The number of promoted electrons in fulminate from density matrices under an energy cap

Fulminate, CNO⁻, is linear, in the order C–N–O along z. It has C–N = 1.19 Å and N–O = 1.25 Å. Ĥ is the Coulomb Hamiltonian of 10 electrons (12 more are frozen) in 9 orbitals: 1π⁴ 7σ² 2π⁴ of Hartree–Fock (RHF) in aug-cc-pVDZ, and the 4 virtual combinations closest to the STO-3G space. Its rounded integrals define a finite-basis problem, not the continuum one. Energies are in mEh, with totals counted from E(RHF) = −167.115 Eh. The Fock levels are 1π −391 (48% on N), 7σ −250 (94% on C), 2π −146 (51% on O), 3π 547 (57% on C), 8σ 782 and 9σ 1409 (47% on C). Percentages are uncertified weights of orbitals on atoms and, below, of vectors in excitations i → a of the RHF determinant (only the largest are listed).

ψ is the lowest of 1386 ¹A₁ states (in C₂v), and A is the number of promoted electrons, the total occupation of the orbitals that RHF leaves empty. Operators are projected on these states. Enclose ⟨A⟩ in ψ by semidefinite programs over the 504 elements of the one- and two-electron density matrices, given the electron number N, the spin S and an upper bound U on the energy. Bounds are rounded outwards. Widths are taken from the printed bounds; other table entries, intermediate steps and diagnostics use unrounded values.

The one-electron matrix of A has the rounded eigenvalues 0 (×5), 1 (×4). Filling the unrounded ones from either end with 5 pairs gives A₋ = 0 ≤ A ≤ A₊ = 8. Every state has ⟨O†O⟩ ≥ 0 for O ~ aa (D), a†a† (Q) and a†a (G), and ⟨O†O + OO†⟩ ≥ 0 for aaa (T1) and a†aa (T2). For O ~ a†a that keep its spin and spatial symmetry, the eigenstate ψ also obeys 9 Brillouin equations ⟨[Ĥ, O]⟩ = 0 (B) and, being the lowest, stability, ⟨[O†, [Ĥ, O]]⟩ ≥ 0 (St). So ⟨A⟩ lies between the extremes of A over all density matrices that pass these tests and have ⟨Ĥ⟩ ≤ U; no gap is needed. With U = −93.49, from full CI, verified dual solutions give these intervals, whose widths are in units of 0.140, the distance from RHF's 0 to the uncertified true 0.140:
conditions | largest block | seconds | energy ≥ | ⟨A⟩ | width
D and occupations ≤ 2 | 18 | 0.30 | −5982 | [A₋, 7.88] | 56
DQ | 18 | 0.39 | −991 | [0.00, 5.17] | 37
DQG | 27 | 1.0 | −107 | [0.06, 0.33] | 1.9
DQG + B | 27 | 1.0 | −107 | [0.06, 0.33] | 1.9
DQG + T1 + T2 | 189 | 53 | −94.6 | [0.114, 0.181] | 0.48
DQG + T1 + T2 + B | 189 | 53 | −94.6 | [0.114, 0.181] | 0.48

B removes under 3% of the DQG width. It cannot raise the energy bound, since the relaxed set is closed under orbital rotations. T1 and T2 take the distance from that bound to U from 13.51 to 1.11, for which a square-root law predicts a width of 0.27×√(1.11/13.51) ≈ 0.077; it is 0.067. Keeping occupations between 0 and 2, DQG + B gives [0.06, 0.37] without D, [0.05, 0.51] without Q and [0.00, 5.12] without G.

On states of this N and S, with the squares O†O sorted by O's spin, the DQG certificates read, with rounded multipliers, A − 0.06 ⪰ 0.00296(U − Ĥ) + squares, whose mean in ψ includes 54% from singlet G, 15% from triplet G and 12% from singlet Q; and 0.33 − A ⪰ 0.00685(U − Ĥ) + squares, whose mean in ψ includes 54% from singlet G, 21% from singlet Q and 11% from triplet G. DQG's extreme one-electron density matrices (uncertified) differ most in:
element | of A | at the minimum | in ψ | at the maximum
3π (one orbital) | 1 | 0.029 | 0.063 | 0.135
7σ–8σ | 0 | 0.021 | 0.048 | 0.106
2π (one orbital) | 0 | 1.981 | 1.957 | 1.901
2π–3π | 0 | 0.018 | 0.031 | 0.060
The minimum has |⟨[Ĥ, O]⟩| = 14 for the rotation of 7σ into 8σ, and a violated doublet T2 condition, led by a†(7σ) a(7σ) a(3π). The maximum has |⟨[Ĥ, O]⟩| = 31 for the rotation of 7σ into 8σ, and a violated doublet T2 condition, led by a†(7σ) a(7σ) a(3π).

Looser caps give these intervals, beside the extremes over genuine states under the same cap:
cap U | all ¹A₁ states (uncertified) | DQG | DQG + B | DQG + B + St
none | – | [A₋, A₊] | [A₋, 7.95] | [A₋, 5.71]
0 (RHF) | [0.00, 0.62] | [A₋, 0.75] | [A₋, 0.74] | [A₋, 0.74]
−87.5 (CISD) | [0.08, 0.23] | [0.05, 0.37] | [0.05, 0.36] | [0.05, 0.36]
−93.49 (full CI) | [0.1374, 0.1430] | [0.06, 0.33] | [0.06, 0.33] | [0.06, 0.33]

With no cap, B and St leave 71% of DQG's interval, and B alone 99%. Every other configuration has A ≥ 1, so the RHF determinant has a weight of at least 0.819 in ψ.